The order of the low levels of LiH₂³⁺ (line with spacings R and 5R/4, R = 1.25 bohr)

Two electrons move in the continuum around fixed nuclei: Li, H(1) and H(2) lie on a line in that order, with spacings R and 5R/4, where R = 1.25. In atomic units Ĥ = h₁ + h₂ + 1/r₁₂, with h = −∇²/2 − 3/r_Li − 1/r_H(1) − 1/r_H(2). Energies omit the nuclear repulsion, 3/1.25 + 1/1.5625 + 3/2.8125 ≈ 4.107. The point group is C∞v, of whose rotations about the z axis only multiples of 45° are used to sort the states. Levels are numbered 1¹Σ⁺, 2¹Σ⁺, … in each sector. How much of their order can be proved?

Bounds are rounded outwards (lower ones down, upper ones up). Gaps come from the printed numbers.

The states of h below −0.62 are counted by the eigenvalues above 1 of its Birman–Schwinger kernel. Expanding that in 1950 Sturmians, with a bound on the rest, shows that eigenvalue number 30 is at most 0.971, so there are only 29: 9×σ + 6×π + 3×δ + φ. Gaussian orbitals |i⟩ approximate those, and 4×σ + 2×π more allow for correlation. Bounds on their residuals prove h ≥ Σ eᵢ|i⟩⟨i| − 0.62(1 − P), where P projects on all 37. These are the main ones used below, with their radius about the centre of charge, their mean inverse distance from each kind of centre (which shows where they sit) and their e:

orbital | √⟨r²⟩ | ⟨1/r_Li⟩ | ⟨1/r_H(1)⟩ | ⟨1/r_H(2)⟩ | e
1σ | 0.961 | 2.98 | 0.84 | 0.36 | −5.677
2σ | 1.22 | 0.86 | 1.43 | 0.68 | −2.876
1π | 1.64 | 0.82 | 0.68 | 0.38 | −2.092
3σ | 2.17 | 0.64 | 0.64 | 0.76 | −1.895
4σ | 2.2 | 0.72 | 0.53 | 0.67 | −1.795
2π | 2.5 | 0.49 | 0.52 | 0.48 | −1.338
5σ | 2.8 | 0.47 | 0.57 | 0.37 | −1.288
1δ | 2.7 | 0.43 | 0.43 | 0.32 | −1.154
3π | 3.5 | 0.41 | 0.38 | 0.26 | −1.058

Without repulsion a configuration has its bare energy, the sum of its e. A state with an electron outside P is only known to lie above −5.677 − 0.62 = −6.297, a ceiling on every bound from these orbitals. Bazley's projection restores part of the repulsion: by Cauchy–Schwarz, 1/r₁₂ is at least the operator that is (Q r₁₂ Q)⁻¹ on a set Q of configurations and 0 elsewhere, so that replacement lowers every level. Here Q holds all 1369 products, and the true Ĥ in the same space gives upper bounds (20 s). Each gap is relative to the level's distance below the one-electron ion at −5.674.

level | leading configuration (uncertified) | its bare energy | lower | upper | gap
1¹Σ⁺ | (1σ)² 96% | −5.677 − 5.677 = −11.354 | −9.787 | −9.637 | 3.8%
1³Σ⁺ | 1σ 2σ 96% | −5.677 − 2.876 = −8.553 | −7.906 | −7.893 | 0.59%
2¹Σ⁺ | 1σ 2σ 88% | −5.677 − 2.876 = −8.553 | −7.814 | −7.776 | 1.8%
1³Π | 1σ 1π 93% | −5.677 − 2.092 = −7.769 | −7.105 | −7.087 | 1.3%
2³Σ⁺ | 1σ 3σ 67% | −5.677 − 1.895 = −7.572 | −7.073 | −7.054 | 1.4%
1¹Π | 1σ 1π 87% | −5.677 − 2.092 = −7.769 | −7.057 | −7.025 | 2.4%
3¹Σ⁺ | 1σ 3σ 71% | −5.677 − 1.895 = −7.572 | −7.020 | −6.978 | 3.2%
3³Σ⁺ | 1σ 4σ 69% | −5.677 − 1.795 = −7.472 | −6.925 | −6.907 | 1.5%
4¹Σ⁺ | 1σ 4σ 69% | −5.677 − 1.795 = −7.472 | −6.867 | −6.819 | 4.2%
2³Π | 1σ 2π 88% | −5.677 − 1.338 = −7.015 | −6.588 | −6.572 | 1.8%
2¹Π | 1σ 2π 82% | −5.677 − 1.338 = −7.015 | −6.574 | −6.551 | 2.6%
4³Σ⁺ | 1σ 5σ 87% | −5.677 − 1.288 = −6.965 | −6.562 | −6.549 | 1.5%
5¹Σ⁺ | 1σ 5σ 82% | −5.677 − 1.288 = −6.965 | −6.554 | −6.535 | 2.2%
1³Δ | 1σ 1δ 90% | −5.677 − 1.154 = −6.831 | −6.450 | −6.430 | 2.6%
1¹Δ | 1σ 1δ 89% | −5.677 − 1.154 = −6.831 | −6.450 | −6.428 | 2.9%
3³Π | 1σ 3π 85% | −5.677 − 1.058 = −6.735 | −6.384 | −6.372 | 1.7%
3¹Π | 1σ 3π 78% | −5.677 − 1.058 = −6.735 | −6.375 | −6.357 | 2.6%

The same calculation puts every other level at −6.336 or above, so exactly 5·1 + 4·2 + 4·3 + 4·6 = 49 states lie lower, counting each level's spin and spatial degeneracy. The proved order is 1¹Σ⁺ < 1³Σ⁺ < 2¹Σ⁺ < 1³Π < {2³Σ⁺, 1¹Π} < 3¹Σ⁺ < 3³Σ⁺ < 4¹Σ⁺ < {2³Π, 2¹Π, 4³Σ⁺, 5¹Σ⁺} < {1³Δ, 1¹Δ} < {3³Π, 3¹Π}, with chains of overlapping enclosures in braces. Within braces, 2³Π lies below 4³Σ⁺ and 5¹Σ⁺.

Separate Temple–Lehmann bounds with correlated Gaussians narrow 1¹Σ⁺ to [−9.64911951, −9.64911328], 1³Σ⁺ to [−7.8952725, −7.8951949] and 1³Π to [−7.09237, −7.09050].

Where one configuration makes up at least half of both a triplet and a singlet of the same symmetry, the best of these enclosures test Hund's rule. The means are those of the pure configuration in each spin:

configuration | levels | ⟨r₁₂⟩ | ⟨1/r₁₂⟩ | singlet − triplet | lower level
1σ 2σ | 1³Σ⁺, 2¹Σ⁺ | 1.68, 1.57 | 0.699, 0.869 | [0.0811949, 0.1192725] | triplet
1σ 1π | 1³Π, 1¹Π | 1.63, 1.52 | 0.735, 0.861 | [0.03350, 0.06737] | triplet
1σ 3σ | 2³Σ⁺, 3¹Σ⁺ | 2.24, 2.19 | 0.575, 0.665 | [0.034, 0.095] | triplet
1σ 4σ | 3³Σ⁺, 4¹Σ⁺ | 2.23, 2.21 | 0.544, 0.661 | [0.040, 0.106] | triplet
1σ 2π | 2³Π, 2¹Π | 2.61, 2.59 | 0.466, 0.492 | [−0.002, 0.037] | undecided
1σ 5σ | 4³Σ⁺, 5¹Σ⁺ | 2.69, 2.68 | 0.452, 0.468 | [−0.005, 0.027] | undecided
1σ 1δ | 1³Δ, 1¹Δ | 2.68, 2.68 | 0.433, 0.437 | [−0.020, 0.022] | undecided
1σ 3π | 3³Π, 3¹Π | 3.21, 3.19 | 0.390, 0.416 | [−0.003, 0.027] | undecided